A quantum dot of 18 unit cubes in four layers

Layer 1:
· · · · · ·
· · · · · ·
· · · · · A
· · · · · ·

Layer 2:
· · B · · ·
· C D · · E
· · F G H I
J K L · · ·

Layer 3:
· · M · · ·
· · · · · ·
· · N · · ·
O P Q · · ·

Layer 4:
· · · · · ·
· · · · · ·
· · R · · ·
· · · · · ·

Layers are stacked along z, with x to the right and y up the page. Bound the lowest eigenvalue λ of the continuum −∇² in the union of A to R, with ψ = 0 on its surface. How much does λ rise when one cube is removed?

Bounds, including those on each rise, are rounded outwards (lower ones down, upper ones up). Gaps and rises come from the printed bounds.

Enlarging the dot lowers λ, so the enclosing 6×4×4 box gives λ ≥ π²(1/36 + 1/16 + 1/16) ≥ 1.507. The ball of the same volume 18, with a radius just under 1.6258, lies lower too (Faber–Krahn), so λ ≥ π²/1.6258² ≥ 3.733. Along a wall-to-wall chord of length ℓ, the kinetic energy is at least π²/ℓ² per unit probability. Summed over the axis-parallel chords through a point, 1/ℓ² is 1/16 + 1/16 + 1/9 = 17/72 in F; 1/16 + 1/9 + 1/4 = 61/144 in L; 1/16 + 1/4 + 1/4 = 9/16 in I; 1/9 + 1/4 + 1/4 = 11/18 in Q; 1/16 + 1/4 + 1 = 21/16 in B and D; 1/9 + 1/4 + 1 = 49/36 in J, K, N, O and P; and no less in A, C, E, G, H, M and R. So λ ≥ 17π²/72 ≥ 2.330.

A plane section, which costs at least its own lowest level (certified separately), can replace two of the chords. Each cube then pays for its section and for the chord normal to it.

normal | sections and their lower bounds | a cheapest cube | λ ≥
x | BDFLMNQR 4.47; AEI 9.58; JO, KP 12.33; C, G, H 19.73 | F: 4.47 + π²/16 | 5.08
y | JKLOPQ 3.56; AFGHINR 9.07; BM, CD 12.33; E 19.73 | L: 3.56 + π²/16 | 4.17
z | BCDEFGHIJKL 7.06; NOPQ 9.35; A, M, R 19.73 | F: 7.06 + π²/9 | 8.15

The inscribed 3×1×2 box JKLOPQ gives λ ≤ 49π²/36 ≤ 13.44. A better trial state mixes the normalized ground states of two boxes, each extended by zero: u₁ on JKLOPQ (3×1×2, level 13.44) and u₂ on FLNQ (1×2×2, level 14.81). Where they overlap, (∫uᵢuⱼ, ∫∇uᵢ·∇uⱼ) is (0.214, 1.30) for u₁u₂. These are rounded to the safe side, and ψ = 5u₁ + 3u₂ has ∫ψ² ≥ 40.42 and ∫|∇ψ|² ≤ 508.29, so λ ≤ 12.58.

Hersch's method gives each shared face its own number p, and adds p∫ψ² over that face to the energy on one side and −p∫ψ² on the other, which changes nothing in total. Each cube then separates into intervals with these Robin coefficients at their ends (∞ at walls), and λ is at least the lowest cube's level. The table gives each interval's two coefficients and its ground state, with rounded constants and coordinates measured within the cube, and adds up the exact levels, each rounded down.

cube | x ends: ground state | y | z | level ≥
A | (∞, ∞): sin(πx) | (∞, ∞): sin(πy) | (∞, −3): sinh(2.98z) | 9.86 + 9.86 − 8.91 = 10.81
B | (∞, ∞): sin(πx) | (−2.3, ∞): sinh(2.25(1−y)) | (∞, 3): sin(2.46z) | 9.86 − 5.06 + 6.03 = 10.83
C | (∞, −3): sinh(2.98x) | (∞, ∞): sin(πy) | (∞, ∞): sin(πz) | −8.91 + 9.86 + 9.86 = 10.81
D | (3, ∞): sin(2.46(1−x)) | (−2.3, 2.3): exp(−2.3y) | (∞, ∞): sin(πz) | 6.03 − 5.29 + 9.86 = 10.60
E | (∞, ∞): sin(πx) | (−3, ∞): sinh(2.98(1−y)) | (∞, ∞): sin(πz) | 9.86 − 8.91 + 9.86 = 10.81
F | (∞, 3): sin(2.46x) | (−0.4, 2.3): sin(0.768(1−y) + 0.32) | (∞, 0.8): sin(1.96z) | 6.03 + 0.59 + 3.83 = 10.45
G | (−3, 3): exp(−3x) | (∞, ∞): sin(πy) | (∞, ∞): sin(πz) | −9.00 + 9.86 + 9.86 = 10.72
H | (−3, 1.4): cosh(3.01(1−x) + 0.50) | (∞, ∞): sin(πy) | (∞, ∞): sin(πz) | −9.04 + 9.86 + 9.86 = 10.68
I | (−1.4, ∞): sinh(1.14(1−x)) | (∞, 3): sin(2.46y) | (3, ∞): sin(2.46(1−z)) | −1.31 + 6.03 + 6.03 = 10.75
J | (∞, −1.5): sinh(1.29x) | (∞, ∞): sin(πy) | (∞, 0): sin(πz/2) | −1.66 + 9.86 + 2.46 = 10.66
K | (1.5, −1.4): sinh(1.39x + 1.7) | (∞, ∞): sin(πy) | (∞, 0.1): sin(1.63z) | −1.95 + 9.86 + 2.66 = 10.57
L | (1.4, ∞): sin(2.15(1−x)) | (∞, 0.4): sin(1.79y) | (∞, 0.1): sin(1.63z) | 4.61 + 3.20 + 2.66 = 10.47
M | (∞, ∞): sin(πx) | (∞, ∞): sin(πy) | (−3, ∞): sinh(2.98(1−z)) | 9.86 + 9.86 − 8.91 = 10.81
N | (∞, ∞): sin(πx) | (−0.7, ∞): sin(0.921(1−y)) | (−0.8, 3): sinh(0.340(1−z) + 0.11) | 9.86 + 0.84 − 0.12 = 10.58
O | (∞, −1.5): sinh(1.29x) | (∞, ∞): sin(πy) | (0, ∞): cos(πz/2) | −1.66 + 9.86 + 2.46 = 10.66
P | (1.5, −1.3): sinh(1.28x + 1.3) | (∞, ∞): sin(πy) | (−0.1, ∞): sin(1.50(1−z)) | −1.66 + 9.86 + 2.26 = 10.46
Q | (1.3, ∞): sin(2.12(1−x)) | (∞, 0.7): sin(1.92y) | (−0.1, ∞): sin(1.50(1−z)) | 4.49 + 3.68 + 2.26 = 10.43
R | (∞, ∞): sin(πx) | (∞, ∞): sin(πy) | (−3, ∞): sinh(2.98(1−z)) | 9.86 + 9.86 − 8.91 = 10.81

Hence λ ≥ 10.43, set by Q, which beats the planes' 8.15. Subdividing tightens this. Each row below uses the optimal p on its grid for the lower bound, and Rayleigh–Ritz with piecewise triquadratic functions for the upper one. Graded parts grow as 1:3:5 from both ends.

parts per side | numbers p | functions | lower | upper | gap/upper | time
1 | 20 | 41 | 10.50 | 11.89 | 12% | 10 ms
2 equal | 296 | 675 | 10.89 | 11.70 | 6.9% | 50 ms
4 equal | 2912 | 7175 | 11.24 | 11.61 | 3.2% | 0.5 s
4 graded | 2912 | 7175 | 11.33 | 11.59 | 2.2% | 0.5 s
6 graded | 10440 | 26411 | 11.44 | 11.57 | 1.1% | 3.6 s

Removing a cube can only raise λ. The same method encloses the new level, here for seven of the cubes, favouring the well-occupied ones, beside the (uncertified) probability that each held before. Rises are measured from [11.44, 11.57].

removed | probability | lower | upper | rise
F, which cuts off BCDM and AEGHI | 15% | 13.02 | 13.14 | 12% to 15%
G, which cuts off AEHI | 0.7% | 11.61 | 11.81 | 0.34% to 3.3%
K | 11% | 12.77 | 13.07 | 10% to 15%
L | 26% | 14.47 | 14.55 | 25% to 28%
P | 11% | 12.72 | 13.03 | 9.9% to 14%
Q | 25% | 14.41 | 14.54 | 24% to 28%
R | 0.1% | 11.39 | 11.64 | at most 1.8%